How much frustration a ferromagnet on a modulated triangular lattice survives, J = (−0.5, −1, −1, J₄)

Spins 1/2 sit on an infinite triangular lattice with a periodic pattern of couplings. Its 2D cell has four sites (A1 to A4), and A1(1,0) is A1 shifted by (1,0) cells. Each cell's twelve bonds form four symmetry classes:
class 1, J₁ = −0.5: A1–A4, A2–A3 (making dimers)
class 2, J₂ = −1: A1–A1(1,0), A2–A2(1,0), A3–A3(1,0), A4–A4(1,0) (making chains)
class 3, J₃ = −1: A1–A2, A1–A2(1,0), A3–A4(0,1), A3–A4(−1,1) (making chains)
class 4, J₄ > 0: A1–A4(−1,0), A2–A3(−1,0) (making dimers)
H = Σ J Sᵢ·Sⱼ counts each bond once, with ħ = 1. Bound J₄*, the largest J₄ at which the fully polarized state is a ground state.

Bounds are rounded outwards (lower ones down, upper ones up), and a tiny safety margin can shift even round values. Gaps come from the printed bounds.

Let p₁, p₂, p₃, p₄ average the singlet projector Π = 1/4 − S·S by class. A cell's energy exceeds the polarized state's by p₁ + 4p₂ + 4p₃ − 2J₄p₄. Three spins obey aΠ₁₂ + bΠ₂₃ ≥ Π₁₃/(1/a + 1/b) for a, b > 0, like conductances in series. The path A1–A4–A4(−1,0) spans a class-4 bond. Sharing each ferromagnetic coupling among that path's symmetry copies gives 1/2 to its one class-1 bond and 2 to its one class-2 bond. So J₄* ≥ 1/(2 + 1/2) = 2/5.

To test magnons of long wavelength, tilt the spins by small angles proportional to u = 0, 1, 11, 10 on A1, A2, A3, A4, growing by −2 and 0 per cell along the axes. A bond's Π is then proportional to (Δu)², and by class Σ(Δu)² is 2 × 10² = 200, 4 × 2² = 16, 4 × 1² = 4 and 2 × 12² = 288. So J₄* ≤ (0.5 × 200 + 16 + 4)/288 = 5/12 < 0.417.

A search for compact bound states of two, three or four magnons found none that beats one magnon.

Spread the coefficients of p₁ + 4p₂ + 4p₃ − 2J₄p₄ over a cluster to make an operator W, perhaps with added terms whose weights cancel over equivalent places. If W ≥ 0, then summing its symmetry copies shows that no state lies below the polarized one, so J₄* ≥ J₄. Here is one of 12 clusters tried with tuned weights, the best trade-off of bound and simplicity in its size range:
I, a triangle with two of its nine neighbours: A1, A2, A1(−1,0), A4(−1,0), A1(−2,0)
The table has the best J₄ at which a search by Newton's method certified each, to 0.001, with the number of free weights in brackets.
cluster | sites | equal weights | tuned weights | added pair terms | added four-site terms | gap relative to 0.417 | seconds
I | 5 | 0.374 | 0.416 (2) | none free | none free | 0.24% | 0.1

At J₄ = 0.41, number the sites of I from 1 to 5 and share out these weights evenly:
Π, class 1, total 1: 1 over 3–4
Π, class 2, total 4: 3.97 over 1–3; 0.03 over 3–5
Π, class 3, total 4: 1.98 over 1–2; 2.02 over 2–3
Π, class 4, total −0.82: −0.82 over 1–4
Interval Cholesky factorization proves W ≥ 0.0092 outside the polarized multiplet, where it vanishes, so J₄* ≥ 0.41. The table's 0.416 comes from a separate certificate at that J₄, with the weights tuned to seven decimals.

The best lower bound is the table's entry for I with tuned weights, whose certificate isn't printed. So 0.416 ≤ J₄* ≤ 0.417. The two sides are only 0.001 apart.